TM gap above band 4 of a rectangular photonic crystal of round rods, with plane group pg

Light in the plane of an infinite crystal obeys −∇²E = (2πν)² εE, for the field perpendicular to the plane, where ν is 1 over the vacuum wavelength. The cell is spanned by perpendicular vectors of lengths 1 and 1.25. With centres in fractional coordinates, ε = 16 in discs of radius 0.07 centred at (0.35, 1/4) and (0.65, 3/4); ε = 16 in discs of radius 0.1 centred at (0.05, 1/2) and (0.95, 0); and ε = 1 elsewhere. Bound max ν₄(k) and min ν₅(k) over the Brillouin zone.

Bounds, including that on |k|, are rounded outwards (lower ones down, upper ones up). So are the percentages that bound gap/midgap, which come from the printed bounds on ν.

Wave vectors are listed in the reciprocal basis, so exp(2πi G·r) is periodic for integers G = (h, j), and |G|² = h² + 0.64j². The discs fill f = 2×π×0.07²/1.25 ≈ 0.02463 and 2×π×0.1²/1.25 ≈ 0.050265 of the cell. So ε has mean 2.123 and Fourier coefficients 15 × Σ f F S, where F = 2J₁(x)/x at x = 2π|G| × radius, and S is the mean of exp(−2πi G·r) over the centres. These are the first few, with each entry calculated from unrounded values:

G | G² | x | F | S | coefficient
(0, 1) | 0.64 | 0.35, 0.50 | 0.985, 0.969 | 0, 0 | 0
(1, 0) | 1 | 0.44, 0.63 | 0.976, 0.951 | −0.588, 0.951 | 0.470
(1, 1) | 1.64 | 0.56, 0.80 | 0.961, 0.921 | −0.809, 0.309i | −0.287 + 0.215i
(0, 2) | 2.56 | 0.70, 1.01 | 0.939, 0.879 | −1, 1 | 0.316
(1, 2) | 3.56 | 0.83, 1.19 | 0.916, 0.834 | 0.588, 0.951 | 0.797
(2, 0) | 4 | 0.88, 1.26 | 0.906, 0.815 | −0.309, 0.809 | 0.394
(2, 1) | 4.64 | 0.95, 1.35 | 0.892, 0.788 | 0.951, 0.588i | 0.313 + 0.349i

Write [g] for a function's matrix in the kept plane waves. Ritz's method, with [ε], gives upper bounds. By Cauchy–Schwarz, multiplication by a positive g is at least the operator that is [1/g]⁻¹ on those waves and 0 on the rest. Apply that to g = c − ε, with a constant c > 16. The omitted waves then decouple and see ε = c. So replacing [ε] by c − [1/g]⁻¹ gives lower bounds, so long as each omitted wave has |k + G|² ≥ cν².

Symmetry and time reversal leave 1/4 of the zone, a quadrilateral with corners Γ = (0, 0), Y = (0, 1/2), X = (1/2, 0) and S = (1/2, 1/2). There |k| ≤ 0.6404, so c = (least omitted |G| − 0.6404)²/0.88², rounded down, serves up to ν = 0.88. Where a coarse search puts the edges:

waves | next G² | c | ν₄ at X | ν₅ at X | time
15 | 4 | 2.38 | ≤ 0.607, no lower bound | ≤ 0.800, no lower bound | 3 ms
47 | 11.56 | 9.83 | ≤ 0.557, no lower bound | ≤ 0.770, no lower bound | 5 ms
133 | 35.24 | 36.2 | [0.516, 0.538] | [0.724, 0.746] | 57 ms
353 | 89.96 | 101 | [0.5313, 0.5355] | [0.7381, 0.7418] | 1.0 s

With 353 waves, the symmetry points and corners have:

k | vacuum ν² | ν₄ | ν₅
Γ | 0, 16/25 (×2), 1 (×2) | [0.507, 0.511] | [0.797, 0.802]
Y | 4/25 (×2), 29/25 (×4) | [0.511, 0.516] | [0.815, 0.820]
X | 1/4 (×2), 0.89 (×4) | [0.531, 0.536] | [0.738, 0.742]
S | 0.41 (×4), 1.69 (×4) | [0.454, 0.457] | [0.777, 0.781]

The quadratic form is convex in k. So on a triangle, the top Ritz value in the centre's four lowest states is greatest at a corner, and bounds ν₄ from above. Five triangles give ν₄ ≤ 0.5601:

corners | its ν there
Γ, Y, (1/4, 1/4) | 0.5288, 0.5375, 0.5268
Γ, X, (1/4, 1/4) | 0.5522, 0.5601, 0.5278
(1/4, 1/4), Y, S | 0.5245, 0.5598, 0.4888
(1/4, 1/4), X, (1/2, 1/4) | 0.5241, 0.5522, 0.5185
(1/4, 1/4), (1/2, 1/4), S | 0.5365, 0.5166, 0.4693

For ν₅, take the lower-bound form, replace it by its tangent in k at the centre, and add a large penalty, of rank four, on its own four lowest states there. The least eigenvalue is then at most ν₅², and concave in k, so it's least at a corner. Five triangles give ν₅ ≥ 0.7072:

corners | its ν there
Γ, Y, (1/4, 1/4) | 0.7732, 0.7906, 0.7563
Γ, (1/4, 0), (1/4, 1/4) | 0.7805, 0.7563, 0.7583
(1/4, 0), X, (1/4, 1/4) | 0.7559, 0.7171, 0.7572
(1/4, 1/4), Y, S | 0.7631, 0.7765, 0.7306
(1/4, 1/4), X, S | 0.7561, 0.7072, 0.7444

Now bisect the worst cell repeatedly, each half keeping its parent's bound if that is better.

triangles | max ν₄ ≤ | min ν₅ ≥ | gap/midgap ≥ | time
2 + 2 | 0.5769 | 0.6783 | 16.1% | 0.7 s
5 + 5 | 0.5601 | 0.7072 | 23.2% | 2.1 s
20 + 20 | 0.5360 | 0.7379 | 31.6% | 9.0 s
80 + 80 | 0.5355 | 0.7381 | 31.8% | 39 s

So 0.5355 < ν < 0.7381 has no TM mode. Conversely ν₄ ≥ 0.5313 at X and ν₅ ≤ 0.7418 there too, which encloses both edges and limits the ratio to 33.1%. Before rounding, the cutoff's uncertainty in those two levels makes up nearly all of the enclosures' combined width. Those two Ritz states hold 84% and 43% of their electric energy where ε = 16.

TE modes fill this gap: band 2 runs from below 0.375 at Y to above 0.705 at Γ and band 3 runs from below 0.608 at S to above 0.876 at Y.

With 147 waves and other sizes:

radius | max ν₄ | min ν₅
0.055, 0.085 | [0.569, 0.619] | [0.767, 0.803]
0.065, 0.095 | [0.526, 0.562] | [0.732, 0.764]
0.075, 0.105 | [0.488, 0.516] | [0.695, 0.725]
0.085, 0.115 | [0.455, 0.479] | [0.655, 0.686]

Raising ε anywhere lowers every frequency, so 0.619 < ν < 0.655 stays free of TM modes even if each radius errs independently by up to 0.015.